The anatomy of a DQG certificate for triplet VN at 1.8 Å, (10e, 10o)

The bond is stretched from 1.54 to 1.8 Å. H is the Coulomb Hamiltonian of 10 electrons in the 10 natural orbitals of a ³A₂ CASSCF/cc-pVDZ solution, with 10 inner orbitals (6 a₁, 2 b₁, 2 b₂) kept full. This finite model is defined by its integrals in double precision, and its lower bounds say nothing about the continuum.

Orbitals (C2v labels; main atomic weights; outer means beyond the valence shells):
1 (a₁): N 2sσ
2 (a₁): σ; N 2p 64%, V 3d 32%
3 (b₁), 4 (b₂): π; N 2p 59%, V 3d 40%
5 (a₁): V 4sσ
6 (a₂): V 3dδ
7 (b₁), 8 (b₂): π*; V 3d 59%, N 2p 40%
9 (a₁): σ*; V 3d 53%, N 2p 36%
10 (a₁): outer σ

The determinant Φ with occupations |2222110000⟩ and unpaired spins up lies at −997.0885 hartree. E is H's lowest triplet eigenvalue, in millihartree (mEh) from there, and −E will be called the correlation energy. Which spin and symmetry blocks of the D, Q and G conditions carry the lower bound, and which squares hold its slack?

Energy bounds are rounded outwards (lower ones down, upper ones up). The gaps and percentages that follow come from the printed numbers, except the channels' shares in Φ and Ψ, which are rounded to add up to 100%.

⟨H⟩ is linear in the one- and two-electron density matrices (the moments), so its minimum under conditions that every state obeys is a lower bound, here certified in interval arithmetic. The minimizing moments are called the optimum. With annihilators a, occupations n = a†a and their total N, ⟨B†B⟩ ≥ 0 for any linear combination B of monomials aa (D), a†a† (Q) or a†a (G). For aaa (T1) or a†aa (T2), the three-electron terms cancel in ⟨B†B + BB†⟩ ≥ 0. T2′ is ⟨B†B + CC†⟩ ≥ 0, where C is of type a†aa and B adds single annihilators to it. The moments are averaged over the triplet (Φ's and Ψ's below, too), and obey the sum rules ⟨S²⟩ = 2 and ⟨X(N − 10)⟩ = 0 for X = 1 or a†a. So the 10 electrons form 14 singlet and 31 triplet pairs, as do the 10 holes. The singlet operators are P(p,q) = (a_p↑a_q↓ + a_q↑a_p↓)/√2, P(p,p) = a_p↑a_p↓ and C(p,q) = (a†_p↑a_q↑ + a†_p↓a_q↓)/√2, and the triplets are represented by R(p,q) = a_p↑a_q↑ and M(p,q) = a†_p↑a_q↓. Each condition thus splits into a singlet and a triplet channel, which are matrices with a row for each operator.

Full CI (7,476 ³A₂ functions) gives a state Ψ with the leading weights |2222110000⟩ 0.715, |2202112000⟩ 0.031, |2220110200⟩ 0.031, |2211111100⟩ 0.029, |2212111000⟩ 0.026, |2221110100⟩ 0.026 and occupations 1.986, 1.841, 1.802, 1.802, 1.000, 1.000, 0.199, 0.199, 0.159, 0.011. Ψ proves E ≤ −312.29 and is numerically exact, so a lower bound's gap to that is its own slack. DQG gives E ≥ −359.0 in 0.3 s, a gap of 46.71 mEh, or 15% of the correlation energy.

The multipliers found write H − L = Σ w B†B, with L the bound and w ≥ 0 in mEh, up to the sum rules and the spin average. So in Φ the squares add up to −L = 359 mEh. These are the largest, with the leading terms of each normalized B (all such details are uncertified).
block | terms of B that annihilate Φ | its other terms | w | ⟨B†B⟩ in Φ | product
G singlet A₁ | 0.42 C(2,9) − 0.38 C(3,7) + 0.38 C(4,8) + … | −0.37 C(6,6) − 0.23 C(7,3) + 0.23 C(8,4) + 0.21 C(9,2) + 0.17 C(1,1) + … | 1716 | 0.16 | 275
Q singlet A₁ | 0.87 P†(1,1) − 0.20 P†(1,10) + 0.19 P†(2,2) + … | 0.09 P†(7,7) + 0.09 P†(8,8) + 0.08 P†(9,9) + 0.04 P†(10,10) + … | 592 | 0.025 | 14.8
G triplet A₁ | 0.49 M(1,1) − 0.38 M(10,10) − 0.37 M(2,9) + … | −0.10 M(6,6) + 0.08 M(9,2) − 0.08 M(7,3) + 0.08 M(8,4) − 0.06 M(5,5) + … | 296 | 0.027 | 7.99
That is 83% of the sum.

In Ψ they add up to the gap, and the bound would be exact if every B annihilated Ψ. These are the largest there.
block | terms of B that annihilate Φ | its other terms | w | ⟨B†B⟩ in Ψ | product
G singlet A₁ | 0.42 C(2,9) − 0.38 C(3,7) + 0.38 C(4,8) + … | −0.37 C(6,6) − 0.23 C(7,3) + 0.23 C(8,4) + 0.21 C(9,2) + 0.17 C(1,1) + … | 1716 | 0.0061 | 10.5
G triplet A₁ | 0.49 M(1,1) − 0.38 M(10,10) − 0.37 M(2,9) + … | −0.10 M(6,6) + 0.08 M(9,2) − 0.08 M(7,3) + 0.08 M(8,4) − 0.06 M(5,5) + … | 296 | 0.0079 | 2.34
G triplet A₁ | 0.72 M(1,1) + 0.58 M(10,10) + 0.16 M(9,10) + … | 0.03 M(6,6) + 0.03 M(7,3) − 0.03 M(8,4) − 0.02 M(9,2) + 0.01 M(5,5) + … | 621 | 0.0028 | 1.74
Q singlet A₁ | 0.87 P†(1,1) − 0.20 P†(1,10) + 0.19 P†(2,2) + … | 0.09 P†(7,7) + 0.09 P†(8,8) + 0.08 P†(9,9) + 0.04 P†(10,10) + … | 592 | 0.0029 | 1.72
That is 35% of the sum.

Each channel's share of those two sums, over all its squares before rounding, and the bound without it:
channel | rows | in Φ | in Ψ | E ≥ without it | factor on the gap
D singlet | 55 | 5% | 10% | −367.6 | ×1.18
D triplet | 45 | < 1% | 3% | −359.4 | ×1.01
Q singlet | 55 | 5% | 7% | −385.7 | ×1.57
Q triplet | 45 | < 1% | 1% | −359.2 | ×1.00
G singlet | 100 | 83% | 60% | −3676 | ×72.0
G triplet | 100 | 7% | 19% | −378.4 | ×1.42

Without the G singlet, the optimum violates G, for example on orbitals 2 [σ], 3 [π], 7 [π*] and 9 [σ*]. Take B₁ = a†₃↓a₇↓ and B₂ = a†₂↑a₉↑.
rounded mean of | Ψ | optimum
B₁†B₁ = (1−n₃↓)n₇↓ = n₇↓ − n₃↓n₇↓ | 0.082 | −0.025
B₂†B₂ = (1−n₂↑)n₉↑ = n₉↑ − n₂↑n₉↑ | 0.065 | −0.045
B₁†B₂ = a†₇↓a₃↓a†₂↑a₉↑ = −a†₂↑a†₇↓a₉↑a₃↓ | −0.027 | 0.361
The last column's −0.045 for B₂ is already impossible, and the cross term makes it worse. For B = B₁ − B₂, ⟨B†B⟩ = −0.025 − 0.045 − 2×0.361 = −0.792, against 0.201 in Ψ.

Without the Q singlet, the optimum violates Q, for example on orbitals 1 [N 2sσ], 3 [π] and 7 [π*]. Take B₁ = a†₇↑a†₇↓, B₂ = a†₃↑a†₃↓ and B₃ = a†₁↑a†₁↓.
rounded mean of | Ψ | optimum
B₁†B₁ = (1−n₇↑)(1−n₇↓) = 1 − n₇↑ − n₇↓ + n₇↑n₇↓ | 0.850 | 0.841
B₂†B₂ = (1−n₃↑)(1−n₃↓) = 1 − n₃↑ − n₃↓ + n₃↑n₃↓ | 0.048 | 0.064
B₃†B₃ = (1−n₁↑)(1−n₁↓) = 1 − n₁↑ − n₁↓ + n₁↑n₁↓ | 0.002 | 0.017
B₁†B₂ = a₇↓a₇↑a†₃↑a†₃↓ = a†₃↑a†₃↓a₇↓a₇↑ | −0.188 | −0.247
B₁†B₃ = a₇↓a₇↑a†₁↑a†₁↓ = a†₁↑a†₁↓a₇↓a₇↑ | −0.021 | −0.098
B₂†B₃ = a₃↓a₃↑a†₁↑a†₁↓ = a†₁↑a†₁↓a₃↓a₃↑ | 0.006 | −0.019
For B = B₁ + 2B₂ + 2B₃, the last column gives ⟨B†B⟩ = 0.841 + 4×0.064 + 4×0.017 − 4×0.247 − 4×0.098 − 8×0.019 = −0.367, against 0.262 in Ψ.

Without the G triplet, the optimum violates G, for example on orbitals 7, 8 [π*] and 9 [σ*]. Take B₁ = a†₉↑a₉↓, B₂ = a†₈↑a₈↓ and B₃ = a†₇↑a₇↓.
rounded mean of | Ψ | optimum
B₁†B₁ = (1−n₉↑)n₉↓ = n₉↓ − n₉↑n₉↓ | 0.047 | 0.031
B₂†B₂ = (1−n₈↑)n₈↓ = n₈↓ − n₈↑n₈↓ | 0.051 | 0.029
B₃†B₃ = (1−n₇↑)n₇↓ = n₇↓ − n₇↑n₇↓ | 0.051 | 0.029
B₁†B₂ = a†₉↓a₉↑a†₈↑a₈↓ = a†₈↑a†₉↓a₉↑a₈↓ | −0.009 | −0.027
B₁†B₃ = a†₉↓a₉↑a†₇↑a₇↓ = a†₇↑a†₉↓a₉↑a₇↓ | −0.009 | −0.027
B₂†B₃ = a†₈↓a₈↑a†₇↑a₇↓ = a†₇↑a†₈↓a₈↑a₇↓ | −0.013 | −0.036
For B = B₁ + B₂ + B₃, the last column gives ⟨B†B⟩ = 0.031 + 0.029 + 0.029 − 2×0.027 − 2×0.027 − 2×0.036 = −0.091, against 0.087 in Ψ.

Without the D singlet, the optimum violates D, for example on orbitals 6 [V 3dδ] and 9 [σ*]. Take B₁ = a₉↓a₉↑ and B₂ = a₆↓a₆↑.
rounded mean of | Ψ | optimum
B₁†B₁ = n₉↑n₉↓ | 0.032 | 0.046
B₂†B₂ = n₆↑n₆↓ | 0.000 | 0.004
B₁†B₂ = a†₉↑a†₉↓a₆↓a₆↑ | 0.000 | −0.068
In the last column the cross term's size exceeds the Cauchy–Schwarz limit √(0.046×0.004) = 0.014. For B = B₁ + B₂, ⟨B†B⟩ = 0.046 + 0.004 − 2×0.068 = −0.086, against 0.032 in Ψ.

Dropping a single symmetry block of G gives these lower bounds, and factors on the gap.
symmetry | rows | singlet | triplet
A₁ | 34 | −3665 (×71.8) | −377.9 (×1.40)
A₂ | 18 | −372.3 (×1.28) | −359.2 (×1.00)
B₁ | 24 | −368.5 (×1.20) | −359.5 (×1.01)
B₂ | 24 | −368.5 (×1.20) | −359.5 (×1.01)

Adding three-index channels to DQG, one at a time:
added | rows | E ≥ | gap closed | seconds
T1 doublet | 330 | −344.1 | 32% | 0.9
T1 quartet | 120 | −356.9 | 4.5% | 0.4
T2′ doublet | 1010 | −322.68 | 78% | 6.8
T2′ quartet | 450 | −347.1 | 25% | 1.1
all four | 1910 | −322.67 | 78% | 8.5